Local energies for the spin-1/2 XXZ model on a ring of eight sites

The bonds ⟨ij⟩ are 1–2, 1–8, 2–3, 3–4, 4–5, 5–6, 6–7, 7–8. H = Σ J [SᵢˣSⱼˣ + SᵢʸSⱼʸ + Δ SᵢᶻSⱼᶻ], in the sector whose total Sᶻ is N below its maximum. Enclose the lowest eigenvalue E₀ for
  (a) N = 4; J = 4; Δ = 3
  (b) N = 4; J = 4; Δ = 0

Bounds are rounded outwards (lower ones down, upper ones up). Percentages come from the rounded numbers as printed.

(a) Turn sites 1, 3, 5 and 7 by π about z, which reverses the sign of the transverse terms (Marshall). No off-diagonal element is positive, so by Perron–Frobenius some ground state is nonnegative and has every symmetry. Up to the site permutations (1 2 3 4 5 6 7 8) and (1 3)(4 8)(5 7), and flipping all spins, the amplitudes (with their weights) are ψ₁ on ↓↓↓↓↑↑↑↑ (8), ψ₂ on ↓↓↓↑↓↑↑↑ (16), ψ₃ on ↓↓↓↑↑↓↑↑ (16), ψ₄ on ↓↓↑↓↑↓↑↑ (16), ψ₅ on ↓↓↑↓↑↑↓↑ (8), ψ₆ on ↓↓↑↑↓↓↑↑ (4), ψ₇ on ↓↑↓↑↓↑↓↑ (2). The weight w counts the configurations that share an amplitude. H is symmetric for the squared norm Σ wψ², and ⟨H⟩ = Σ wψ(Hψ)/Σ wψ². On the amplitudes, H acts as
  (Hψ)₁ = 12ψ₁ − 4ψ₂
  (Hψ)₂ = −2ψ₁ − 4ψ₃ − 2ψ₅
  (Hψ)₃ = −4ψ₂ − 4ψ₄
  (Hψ)₄ = −4ψ₃ − 12ψ₄ − 4ψ₅ − 2ψ₆ − 2ψ₇
  (Hψ)₅ = −4ψ₂ − 8ψ₄ − 12ψ₅
  (Hψ)₆ = −8ψ₄
  (Hψ)₇ = −16ψ₄ − 24ψ₇
The row sums are 8, −8, −8, −24, −24, −8, −40, so E₀ ≥ −40 (Gershgorin).

For any positive ψ, the lowest level is a weighted average of the entry-by-entry ratios Hψ/ψ, as the overlap of ψ with that nonnegative ground state shows. So the least ratio is a lower bound (Barta), while ⟨H⟩ is an upper bound. ψ = (1, 1, 1, 1, 1, 1, 3) gives Hψ = (8, −8, −8, −28, −24, −8, −88), with ratios of about 8, −8, −8, −28, −24, −8, −29.33. The least gives E₀ ≥ −88/3 ≥ −29.3334, and ⟨H⟩ = (64 − 128 − 128 − 448 − 192 − 32 − 528)/(8 + 16 + 16 + 16 + 8 + 4 + 18) = −696/43 ≤ −16.1860.

ψ = (1, 1, 1, 3, 2, 1, 15) gives Hψ = (8, −10, −16, −80, −52, −24, −408), with ratios of about 8, −10, −16, −26.67, −26, −24, −27.2. The least gives E₀ ≥ −136/5 = −27.2, and ⟨H⟩ = (64 − 160 − 256 − 3840 − 832 − 96 − 12240)/(8 + 16 + 16 + 144 + 32 + 4 + 450) = −1736/67 ≤ −25.9104.

ψ = (1, 1, 2, 12, 7, 4, 67) gives Hψ = (8, −24, −52, −322, −184, −96, −1800), with ratios of about 8, −24, −26, −26.83, −26.29, −24, −26.87. The least gives E₀ ≥ −1800/67 ≥ −26.8657, and ⟨H⟩ = (64 − 384 − 1664 − 61824 − 10304 − 1536 − 241200)/(8 + 16 + 64 + 2304 + 392 + 64 + 8978) ≤ −26.7924.

Hence −26.8657 ≤ E₀ ≤ −26.7924, a gap of 2.6% of the trial energy's depth below the best unsymmetrized configuration (at −24). Numerically (uncertified) E₀ ≈ −26.8181, so the lower bound has 65% of the slack.

(b) Now
  (Hψ)₁ = −4ψ₂
  (Hψ)₂ = −2ψ₁ − 4ψ₃ − 2ψ₅
  (Hψ)₃ = −4ψ₂ − 4ψ₄
  (Hψ)₄ = −4ψ₃ − 4ψ₅ − 2ψ₆ − 2ψ₇
  (Hψ)₅ = −4ψ₂ − 8ψ₄
  (Hψ)₆ = −8ψ₄
  (Hψ)₇ = −16ψ₄
The row sums are −4, −8, −8, −12, −12, −8, −16, so E₀ ≥ −16.

ψ = (1, 2, 3, 4, 4, 3, 6) gives Hψ = (−8, −22, −24, −46, −40, −32, −64), with ratios of about −8, −11, −8, −11.5, −10, −10.67, −10.67. The least gives E₀ ≥ −23/2 = −11.5, and ⟨H⟩ = (−64 − 704 − 1152 − 2944 − 1280 − 384 − 768)/(8 + 64 + 144 + 256 + 128 + 36 + 72) = −608/59 ≤ −10.3050.

ψ = (3, 6, 8, 13, 12, 10, 20) gives Hψ = (−24, −62, −76, −140, −128, −104, −208), with ratios of about −8, −10.33, −9.5, −10.77, −10.67, −10.4, −10.4. The least gives E₀ ≥ −140/13 ≥ −10.7693, and ⟨H⟩ = (−576 − 5952 − 9728 − 29120 − 12288 − 4160 − 8320)/(72 + 576 + 1024 + 2704 + 1152 + 400 + 800) = −8768/841 ≤ −10.4256.

ψ = (9, 23, 30, 55, 51, 42, 84) gives Hψ = (−92, −240, −312, −576, −532, −440, −880), with ratios of about −10.22, −10.43, −10.4, −10.47, −10.43, −10.48, −10.48. The least gives E₀ ≥ −220/21 ≥ −10.4762, and ⟨H⟩ = (−6624 − 88320 − 149760 − 506880 − 217056 − 73920 − 147840)/(648 + 8464 + 14400 + 48400 + 20808 + 7056 + 14112) ≤ −10.4523.

Hence −10.4762 ≤ E₀ ≤ −10.4523, a gap of 0.23% of the trial energy's depth below the best unsymmetrized configuration (at 0). Numerically E₀ ≈ −10.4525, so the lower bound has over 99% of the slack.